Testing whether energies add for a linear rotor in an axial field

(a) A linear rotor has H = L² + V with V = −10 cos θ + 2 cos²θ, in units of its rotational constant. E₀ is its lowest energy. The ground state has no node, so work among functions of θ alone. Here ∇²ψ = ψ″ + ψ′ cot θ, with weight sin θ. With c = cos θ ∈ [−1, 1], V = 2c² − 10c. Let e₁ and e₂ be the corresponding energies with V replaced by V₁ = 2c² and by V₂ = −10c. Prove or refute the claim E₀ ≥ e₁ + e₂.
(b) As in (a), with V = −10 cos θ + 6 cos²θ (which becomes 6c² − 10c) and V₁ = 6c².

Bounds are rounded outwards (lower ones down, upper ones up). Percentages and bounds on e₁ + e₂ come from the rounded numbers as printed.

(a) Adding the two Hamiltonians counts the kinetic energy twice, so the claim is not automatic. For real W(θ), integrating ‖ψ′ + Wψ‖² by parts gives H = A†A + U, with A = d/dθ + W and U = V + div W − W², where div W = W′ + W cot θ. As A†A ≥ 0, H ≥ inf U, and a number lies under U if the difference can be written with no negative term.

For V₁. Take ψ = 1 − c²/4, so that ψ′ = (c/2) sin θ. Averaging over the normalized measure, ⟨cⁿ⁺²⟩/⟨cⁿ⟩ = (n + 1)/(n + 3) and odd moments vanish, so ⟨c²⟩ = 1/3, ⟨c⁴⟩ = 1/5 and ⟨c⁶⟩ = 1/7. Then
  norm = ⟨c⁴/16 − c²/2 + 1⟩ = 1/80 − 1/6 + 1 = 203/240
  kinetic = ⟨−c⁴/4 + c²/4⟩ = −1/20 + 1/12 = 1/30
  potential = ⟨c⁶/8 − c⁴ + 2c²⟩ = 1/56 − 1/5 + 2/3 = 407/840
and e₁ ≤ (1/30 + 407/840)/(203/240) = 30/49 < 0.62.

For V₂. Take ψ = 1 + 7c/2 + 3c², so that ψ′ = (−6c − 7/2) sin θ. Averaging over the normalized measure, ⟨cⁿ⁺²⟩/⟨cⁿ⟩ = (n + 1)/(n + 3) and odd moments vanish, so ⟨c²⟩ = 1/3 and ⟨c⁴⟩ = 1/5. Then
  norm = ⟨9c⁴ + 21c³ + 73c²/4 + 7c + 1⟩ = 9/5 + 73/12 + 1 = 533/60
  kinetic = ⟨−36c⁴ − 42c³ + 95c²/4 + 42c + 49/4⟩ = −36/5 + 95/12 + 49/4 = 389/30
  potential = ⟨−90c⁵ − 210c⁴ − 365c³/2 − 70c² − 10c⟩ = −42 − 70/3 = −196/3
and e₂ ≤ (389/30 − 196/3)/(533/60) = −3142/533 < −5.89.

For V. With W = a sin θ, U = (a² + 2)c² + (2a − 10)c − a², and inf U is largest near a = 1.61. For W = (3/2) sin θ,
  div W = 3c and W² = 9/4 − 9c²/4
  U = 17c²/4 − 7c − 9/4
  U + 349/68 = 17c²/4 − 7c + 49/17 = (17/4)(c − 14/17)² ≥ 0
so E₀ ≥ −349/68 > −5.14.

So e₁ + e₂ ≤ −5.27 < −5.14 ≤ E₀, and the claim is true here. Numerically (uncertified) e₁ ≈ 0.611, e₂ ≈ −6.045 and E₀ ≈ −4.789, so the sum is off by 20% of the zero-point energy (3.21).

(b) For V₁. Take ψ = 1 − 2c²/3, so that ψ′ = (4c/3) sin θ. Averaging over the normalized measure, ⟨cⁿ⁺²⟩/⟨cⁿ⟩ = (n + 1)/(n + 3) and odd moments vanish, so ⟨c²⟩ = 1/3, ⟨c⁴⟩ = 1/5 and ⟨c⁶⟩ = 1/7. Then
  norm = ⟨4c⁴/9 − 4c²/3 + 1⟩ = 4/45 − 4/9 + 1 = 29/45
  kinetic = ⟨−16c⁴/9 + 16c²/9⟩ = −16/45 + 16/27 = 32/135
  potential = ⟨8c⁶/3 − 8c⁴ + 6c²⟩ = 8/21 − 8/5 + 2 = 82/105
and e₁ ≤ (32/135 + 82/105)/(29/45) = 962/609 < 1.58.

For V₂. Take ψ = 1 + 4c + 4c², so that ψ′ = (−8c − 4) sin θ. Averaging over the normalized measure, ⟨cⁿ⁺²⟩/⟨cⁿ⟩ = (n + 1)/(n + 3) and odd moments vanish, so ⟨c²⟩ = 1/3 and ⟨c⁴⟩ = 1/5. Then
  norm = ⟨16c⁴ + 32c³ + 24c² + 8c + 1⟩ = 16/5 + 8 + 1 = 61/5
  kinetic = ⟨−64c⁴ − 64c³ + 48c² + 64c + 16⟩ = −64/5 + 16 + 16 = 96/5
  potential = ⟨−160c⁵ − 320c⁴ − 240c³ − 80c² − 10c⟩ = −64 − 80/3 = −272/3
and e₂ ≤ (96/5 − 272/3)/(61/5) = −1072/183 < −5.85.

For V. With W = a sin θ, U = (a² + 6)c² + (2a − 10)c − a², and inf U is largest near a = 0.922. For W = sin θ,
  div W = 2c and W² = 1 − c²
  U = 7c² − 8c − 1
  U + 23/7 = 7c² − 8c + 16/7 = 7(c − 4/7)² ≥ 0
so E₀ ≥ −23/7 > −3.29.

So e₁ + e₂ ≤ −4.27 < −3.29 ≤ E₀, and the claim is true here. Numerically (uncertified) e₁ ≈ 1.571, e₂ ≈ −6.045 and E₀ ≈ −2.530, so the sum is off by 119% of the zero-point energy (1.64).